Closed-form bounds for a C₁₉H₁₃ radical with four hexagons in the Hubbard model

The molecule is C₁₉H₁₃, with the SMILES [CH2]c1ccc2ccc3cc(C=C)cc4ccc1c2c34. Its 19 carbons, numbered in that order, have one π orbital each, and the 22 bonds are 1–2–…–12, 13–14–…–19, 2–17, 5–18, 8–19, 10–13 and 14–19. The Hamiltonian is H = −t Σ hᵢⱼ + U Σ nᵢ↑nᵢ↓, where hᵢⱼ = Σσ (c†ᵢσ cⱼσ + h.c.) hops along a bond. Here t = 1 and U = 1, so energies are in units of t.

We bracket E₀, the lowest energy of this finite lattice model with 19 π electrons, from the bond graph and its spectrum. Working figures are rounded, while bounds come from interval arithmetic.

Bounds are rounded outwards (lower ones down, upper ones up), and working figures to the nearest. Gaps and percentages come from the printed bounds.

The graph is bipartite, with the 10 atoms 1, 3, 5, 7, 9, 11, 13, 15, 17 and 19 on one sublattice and nine on the other, so by Lieb's theorem the ground state has spin 1/2. Its adjacency matrix A has one zero eigenvalue, and the others are ±x, where y = x² solves y⁹ − 22y⁸ + 198y⁷ − 953y⁶ + 2689y⁵ − 4583y⁴ + 4684y³ − 2745y² + 830y − 99 = 0. So x = 2.558, 2.126, 1.824, 1.662, 1.328, 1.130, 1, 0.666 and 0.604. Dropping the repulsion gives E₀ ≥ −2Σx ≥ −25.796.

At half filling the repulsion equals 0.5Σ(nᵢ − 1)². Give each atom all of its repulsion and half of each hop. Its d neighbours act as one orbital with hopping √d/2, so that star's lowest energy is 0.25 − √(0.0625 + d). With two of degree 1, nine of degree 2 and eight of degree 3, E₀ ≥ −2×0.7808 − 9×1.1862 − 8×1.5000 = −24.2374.

Langer and Mattis's bound splits H − 4.75 by spin, into two copies of Tσ + 0.25Σsᵢ(nᵢσ − ½), where Tσ is one spin's hopping and sᵢ = 2nᵢ,−σ − 1 = ±1 is conserved. With s the diagonal matrix of those signs, each is at least −½tr√(A² + 0.0625 − 0.25(As + sA)). Changing sign on one sublattice reverses only the last term, so by concavity it can be dropped:
E₀ ≥ 4.75 − tr√(A² + 0.0625) ≈ 4.75 − 2(2.570 + 2.141 + 1.841 + 1.681 + 1.351 + 1.157 + 1.031 + 0.711 + 0.654) − 0.25 = −21.774, and the certified bound is E₀ ≥ −21.774.

For upper bounds, let the two spins fill the negative levels of −A with opposite staggered potentials ±Δ. At Δ = 0.05, with ω = √(x² + Δ²), each eigenvalue ±x contributes −x²/ω to the hopping energy and Δ/ω to the total staggered moment.

x | eigenvalues | ω | x²/ω | Δ/ω
2.558 | 2 | 2.558 | 2.558 | 0.020
2.126 | 2 | 2.127 | 2.125 | 0.024
1.824 | 2 | 1.825 | 1.823 | 0.027
1.662 | 2 | 1.663 | 1.661 | 0.030
1.328 | 2 | 1.329 | 1.327 | 0.038
1.130 | 2 | 1.131 | 1.129 | 0.044
1.000 | 2 | 1.001 | 0.999 | 0.050
0.666 | 2 | 0.668 | 0.664 | 0.075
0.604 | 2 | 0.606 | 0.602 | 0.083
0.000 | 1 | 0.050 | 0.000 | 1.000

The hopping energy is −25.776, and the moment per atom is m = 0.0938. Each atom's double occupancy is (1 − mᵢ²)/4, and uneven moments only lower the total, so this spin-density wave's repulsion is at most 4.75(1 − m²) ≈ 4.708, and E₀ ≤ −21.067. A self-consistent unrestricted determinant reaches −21.110, with |n↑ − n↓| = 0.52 (1), 0.13 (3), 0.11 (13, 15, 17), 0.10 (5, 7, 9), 0.07 (2), 0.05 (4), 0.04 (6, 16), 0.02 (8, 10, 12, 14, 18) and 0.01 (11, 19) on the atoms in brackets.

A product of singlets puts the six-electron ground state on the hexagons {2, 3, 4, 5, 17, 18} and {8, 9, 10, 13, 14, 19} (at most −6.6011 each) and the two-electron one on 6–7, 11–12 and 15–16 (0.5 − √4.25 = −1.5616 each), and leaves one electron on atom 1. The other seven bonds average to zero, so E₀ ≤ −17.886.

With the unrestricted determinant, −21.774 ≤ E₀ ≤ −21.110, a gap of 3.1% of that state's binding energy from separate atoms. Redoing the closed-form constructions at other U gives:

U | E₀ ≥ | ≤ spin-density wave | ≤ product of singlets | gap to the best of these
0.5 | −23.667 | −23.427 | −19.847 | 1.0%
2 | −18.614 | −16.425 | −14.527 | 13%
4 | −14.142 | −10.032 | −9.822 | 41%
8 | −9.209 | −5.362 | −5.512 | 67%
16 | −5.201 | −2.732 | −2.859 | 82%